The 3pσ level of FH⁹⁺ at R = 0.6 bohr

An electron in ℝ³ has H = −½Δ − 9/r_A − 1/r_B in atomic units, with A and B fixed 0.6 apart. In ξ = (r_A+r_B)/0.6 and η = (r_B−r_A)/0.6, 3pσ has axial angular momentum m = 0, one node in ξ and one node in η. We enclose the 3pσ eigenvalue E.

Bounds are rounded outwards (lower ones down, upper ones up). Gaps and percentages come from the printed numbers, unless stated otherwise.

At R = 0 the level is the 3p state of charge 10, at −50/9. 2sσ and 3pσ never cross, so at large R they end at −81/8 (n = 2 on A) and −9/2 (n = 3 on A), 3pσ with parabolic numbers n₁ = 1, n₂ = 1.

With E = −(50/9)p², 2r_Ar_B(H−E) splits into
X = −∂(ξ²−1)∂ + p²(ξ²−1) − 6ξ on ξ > 1 and Y = −∂(1−η²)∂ + p²(1−η²) − 4.8η on |η| < 1.
Let α be X's second eigenvalue, and β Y's second. Both grow with p, and they cancel at the p of 3pσ. So any p and λ with α ≥ λ ≥ −β prove E ≥ −(50/9)p², and the reverse inequalities prove the reverse.

For a lower bound take p = 1 and λ = −3.29, and put ν = 6/2p = 3 and x = 2(ξ−1). Expand in Laguerre functions, f = e^(−x/2) Σ cₖLₖ(x). X is the diagonal 4(k+1/2) − ν(ν−1) − 6, plus D†D with D = x d/dx + x/2 − 2. D†D is a sum of squares that link neighbouring k. Dropping the squares that reach k ≥ 3 can only lower X + 3.29. It leaves a diagonal tail ≥ 5.29 and this form, exact in the proof and rounded here:
−6.71c₀² − 2.71c₁² + 1.29c₂² + (2c₀ + c₁)² + (c₁ + 2c₂)².
Gaussian elimination, here and below on the exact form, gives the pivots −2.71 (c₀), 0.766 (c₁), 0.0682 (c₂). Each negative one counts an eigenvalue under λ, and with one negative pivot, α ≥ −3.29.

On series Σ (2l+1)uₗPₗ(η) of Legendre polynomials, Y − 3.29 has the form Σ [(2l+1)(l²+l−8.09)uₗ² + 4.8(l+1)(uₗ−uₗ₊₁)² + (l+1)(l+2)(uₗ−uₗ₊₂)²/(2l+3)]. Dropping the squares that reach l ≥ 5 leaves a tail ≥ 21.91 and this symmetric 5×5 band matrix:
l | diagonal | to l+1 | to l+2 | pivot
0 | −2.623 | −4.8 | −0.6667 | −2.62
1 | −2.67 | −9.6 | −1.2 | 6.11
2 | 15.93 | −14.4 | −1.714 | 4.61
3 | 62.17 | −19.2 | – | 6.11
4 | 128.1 | – | – | 23.8
With one negative pivot, β ≥ 3.29 and E ≥ −(50/9)(1)² ≥ −5.556.

For an upper bound keep every square, but set the coefficients with k ≥ 3 or l ≥ 5 to zero, which can only raise α and β. At p = 0.995, λ = −3.32 and ν = 600/199, X + 3.32 gives
−6.766c₀² − 2.786c₁² + 1.194c₂² + (2.015c₀ + c₁)² + (1.015c₁ + 2c₂)² + (0.01508c₂)²,
with pivots −2.71 (c₀), 0.746 (c₁), −0.331 (c₂), so α < −3.32. Y − 3.32 gives Σ [(2l+1)(l²+l−8.12)uₗ² + 4.8(l+1)(uₗ−uₗ₊₁)² + 0.990025(l+1)(l+2)(uₗ−uₗ₊₂)²/(2l+3)]:
l | diagonal | to l+1 | to l+2 | pivot
0 | −2.660 | −4.8 | −0.6600 | −2.66
1 | −2.772 | −9.6 | −1.188 | 5.89
2 | 15.76 | −14.4 | −1.697 | 3.92
3 | 64.15 | −19.2 | – | −2.27
4 | 154.5 | – | – | 456
With 2 negative pivots, β < 3.32 and E < −5.500.

Keeping N Laguerre and L Legendre terms, and tuning p, gives these bounds on E. The spreads are the distances between the two bounds on α, and on β, at the true p.
N | L | α spread | β spread | lower | upper | gap/(−E) | time
0 | 0 | – | – | −16.0 | none | – | 6 ms
3 | 3 | 2×10⁻⁶ | 1 | −6.34 | −5.38 | 17% | 8 ms
3 | 5 | 2×10⁻⁶ | 0.01 | −5.5474 | −5.5384 | 0.16% | 9 ms
3 | 7 | 2×10⁻⁶ | 6×10⁻⁶ | −5.5388442 | −5.5388382 | 0.00011% | 6 ms
4 | 9 | 7×10⁻⁸ | 5×10⁻¹⁰ | −5.538839206 | −5.538839148 | 1.0×10⁻⁶% | 8 ms
The first row, with no squares, solves 6p + 3/p − 9/p² = 8.8. With long cuts but one whole group of squares omitted, the bound is −12.2 without 4.8(1−η) (120% too low), −7.19 without D†D (30% too low) and −6.15 without p²(1−η²) (11% too low).

Uncertified, the eigenfunctions of X and Y for 3pσ have ⟨ξ⟩ = 2.277, ⟨ξ²⟩ = 7.369, ⟨η⟩ = −0.043 and ⟨η²⟩ = 0.331. So ⟨1/r_A⟩ = (10/3)(2.277 − 0.043)/(7.369 − 0.331) = 1.06, ⟨1/r_B⟩ = (10/3)(2.277 + 0.043)/(7.369 − 0.331) = 1.10. Their unrounded values give ⟨−½Δ⟩ = 5.08 and, by the virial theorem, dE/dR = 0.77.

Stretching FH⁹⁺ in 3pσ, cuts that reach a gap of 0.01% before rounding give:
R | p | N | L | E
0.3 | 0.51 | 3 | 5 | [−5.7049, −5.7043]
0.6 | 1.0 | 3 | 6 | [−5.5391, −5.5388]
1 | 1.6 | 3 | 7 | [−5.2775, −5.2769]
1.5 | 2.4 | 3 | 9 | [−5.0792, −5.0789]
2.5 | 3.9 | 3 | 10 | [−4.8771, −4.8767]
5 | 7.7 | 3 | 13 | [−4.6970, −4.6967]
At R = 0.3 the level is below both its limits, so neither −50/9 nor −9/2 bounds it from below.